Spin conditions in density-matrix bounds: H₂BO with B–O at 2.6 Å, (7e, 6o)

The model geometry is planar C2v, with these bond lengths in Å: B–O 1.28; each B–H 1.22. Angle: H1–B–H2 120°. From there B–O is set to 2.6 Å, the pieces moving rigidly. H is the Coulomb Hamiltonian of 7 electrons in the 6 natural orbitals of a ²B₂ CASSCF/cc-pVDZ solution, with 4 inner orbitals (3 a₁, 1 b₂) kept full. This finite model is defined by its integrals in double precision, and its lower bounds say nothing about the continuum.

Orbitals (C2v labels; main atomic weights; outer means beyond the valence shells):
1 (a₁): O 2s
2 (b₁): O 2pπ
3 (a₁): σ(B–O); O 2p 61%, B 2p 30%
4 (b₂): O 2p
5 (a₁): σ*(B–O); B 2p 44%, O 2p 39%
6 (b₁): outer O p

The determinant Φ with occupations |222100⟩ and unpaired spins up lies at −100.4501 hartree. E is H's lowest doublet eigenvalue, in millihartree (mEh) from there, and −E will be called the correlation energy. How much does each way of imposing the spin tighten the lower bound, and can the bounds order the doublet and the quartet of this H?

Energy bounds are rounded outwards (lower ones down, upper ones up). The gaps and percentages that follow come from the printed numbers.

⟨H⟩ is linear in the one- and two-electron density matrices (the moments), so its minimum under conditions that every state obeys is a lower bound, here certified in interval arithmetic. The minimizing moments are called the optimum. With annihilators a, occupations n = a†a and their total N, ⟨B†B⟩ ≥ 0 for any linear combination B of monomials aa (D), a†a† (Q) or a†a (G). For aaa (T1) or a†aa (T2), the three-electron terms cancel in ⟨B†B + BB†⟩ ≥ 0. T2′ is ⟨B†B + CC†⟩ ≥ 0, where C is of type a†aa and B adds single annihilators to it.

Full CI (49 ²B₂ functions) gives a state Ψ with the leading weights |222100⟩ 0.771, |220120⟩ 0.143, |221110⟩ 0.078, |211111⟩ 0.0033, |202102⟩ 0.0029, |200122⟩ 0.00078 and occupations 1.999, 1.988, 1.630, 1.000, 0.371, 0.012. Ψ proves E ≤ −121.514 and is numerically exact, so a lower bound's gap to that is its own slack. The lowest quartet (⁴B₂, led by |221110⟩ 0.994, |201112⟩ 0.0042) is at most −73.569 and the lowest sextet (⁶B₂, led by |211111⟩ 0.999, |112111⟩ 0.00053) is at most 873.5.

With only ⟨X(N − 7)⟩ = 0, for X = 1 or a†a, every spin is admitted. ⟨X(S_z − 1/2)⟩ = 0 admits every S ≥ 1/2. ⟨S²⟩ = 3/4 can also be put on spin-averaged moments. One can also fix ⟨S²⟩ together with any S_z of the doublet. In the top component, S_z = 1/2, which is Ψ's and has 4 ↑ and 3 ↓ electrons, ⟨S₋S₊⟩ = 3/4 − 1/2×3/2 = 0, so ⟨XS₊⟩ = 0 as well.

Lower bounds on E, with gaps over the correlation energy:
imposed | moments | DQG | DQG+T1 | DQG+T1+T2′ | seconds | ⟨S²⟩ at DQG
no spin | 135 | −130.26 (7.2%) | −126.13 (3.8%) | −121.762 (0.20%) | 0.1/0.2/0.7 | 0.77
S², averaged | 135 | −130.25 (7.2%) | −126.11 (3.8%) | −121.761 (0.20%) | 0.1/0.2/0.6 | 0.75
S_z = 1/2 alone | 314 | −124.70 (2.6%) | −123.068 (1.3%) | −121.608 (0.077%) | 0.2/0.6/2.1 | 0.77
S², S_z = 1/2, S₊ | 314 | −124.40 (2.4%) | −122.972 (1.2%) | −121.577 (0.052%) | 0.3/0.5/3.1 | 0.75

The top component closes 67% of the averaged DQG gap.

With S_z = 1/2 alone, the DQG optimum breaks ⟨XS₊⟩ = 0 for X = a†₄↓a₄↑.
term of XS₊ | Ψ | that optimum
a†₁↑a†₄↓a₄↑a₁↓ | 0.000 | 0.000
a†₂↑a†₄↓a₄↑a₂↓ | 0.000 | 0.003
a†₃↑a†₄↓a₄↑a₃↓ | −0.026 | −0.024
n₄↓ − n₄↑n₄↓ | 0.052 | 0.056
a†₄↓a†₅↑a₅↓a₄↑ | −0.026 | −0.023
a†₄↓a†₆↑a₆↓a₄↑ | 0.000 | 0.000
sum | 0.000 | 0.012

Even in the top component, the DQG optimum violates T1, for example on orbitals 2 [O 2pπ] and 4 [O 2p]. For B = a₄↓a₄↑a₂↓ (braces are anticommutators), {B†, B} = n₂↓n₄↑n₄↓ + (1−n₂↓)(1−n₄↑)(1−n₄↓) = 1 − n₂↓ − n₄↑ − n₄↓ + n₂↓n₄↑ + n₂↓n₄↓ + n₄↑n₄↓ has the rounded mean 0.0000 in Ψ, but −0.0009 in that optimum. Alone, this inequality gains next to nothing.

There too, the DQG optimum violates T2, for example on orbitals 2 [O 2pπ], 3 [σ(B–O)], 4 [O 2p], 5 [σ*(B–O)] and 6 [outer O p]. Take B₁ = a†₃↑a₆↓a₄↓ and B₂ = a†₅↑a₄↓a₂↓.
rounded mean of | Ψ | DQG
{B₁†, B₁} = (1−n₃↑)n₄↓n₆↓ + n₃↑(1−n₄↓)(1−n₆↓) = n₃↑ − n₃↑n₄↓ − n₃↑n₆↓ + n₄↓n₆↓ | 0.7853 | 0.7794
{B₂†, B₂} = n₂↓n₄↓(1−n₅↑) + (1−n₂↓)(1−n₄↓)n₅↑ | 0.0021 | 0.0007
{B₁†, B₂} = −[n₄↓ + (1−n₄↓)]a†₅↑a†₆↓a₃↑a₂↓ = −a†₅↑a†₆↓a₃↑a₂↓ | 0.0297 | 0.0422
In the last column the cross term's size exceeds the Cauchy–Schwarz limit √(0.7794×0.0007) = 0.0234. For B = B₁ − 13B₂, ⟨B†B + BB†⟩ = 0.7794 + 169×0.0007 − 26×0.0422 = −0.1995, against 0.3680 in Ψ. Alone, this 2×2 block gives E ≥ −124.37, closing 1.0% of the gap.

With averaged moments, the DQG optimum violates T1, for example on orbitals 3 [σ(B–O)], 4 [O 2p] and 5 [σ*(B–O)]. Take B₁ = a₅↓a₅↑a₄↑ and B₂ = a₅↑a₄↓a₃↑.
rounded mean of | averaged Ψ | DQG
{B₁†, B₁} = n₄↑n₅↑n₅↓ + (1−n₄↑)(1−n₅↑)(1−n₅↓) = 1 − n₄↑ − n₅↑ − n₅↓ + n₄↑n₅↑ + n₄↑n₅↓ + n₅↑n₅↓ | 0.459 | 0.481
{B₂†, B₂} = n₃↑n₄↓n₅↑ + (1−n₃↑)(1−n₄↓)(1−n₅↑) | 0.052 | 0.016
{B₁†, B₂} = −[n₅↑ + (1−n₅↑)]a†₄↑a†₅↓a₄↓a₃↑ = −a†₄↑a†₅↓a₄↓a₃↑ | −0.144 | −0.137
In the last column the cross term's size exceeds the Cauchy–Schwarz limit √(0.481×0.016) = 0.088. For B = B₁ + 3B₂, ⟨B†B + BB†⟩ = 0.481 + 9×0.016 − 6×0.137 = −0.197, against 0.063 in the averaged Ψ.

The quartet is bounded with averaged moments and ⟨S²⟩ = 15/4. With the top component's bounds and the two trial energies, that encloses its height above the doublet.
conditions | quartet ≥ | at least | at most
DQG | −76.24 | −76.24 − (−121.514) = 45.274 | −73.569 − (−124.40) = 50.831
DQG+T1 | −74.494 | −74.494 − (−121.514) = 47.020 | −73.569 − (−122.972) = 49.403
DQG+T1+T2′ | −73.606 | −73.606 − (−121.514) = 47.908 | −73.569 − (−121.577) = 48.008
DQG proves that the doublet is the lower of the two in these orbitals, and the last rung pins the splitting to a width of 0.100, or 0.21% of the trial energies' difference.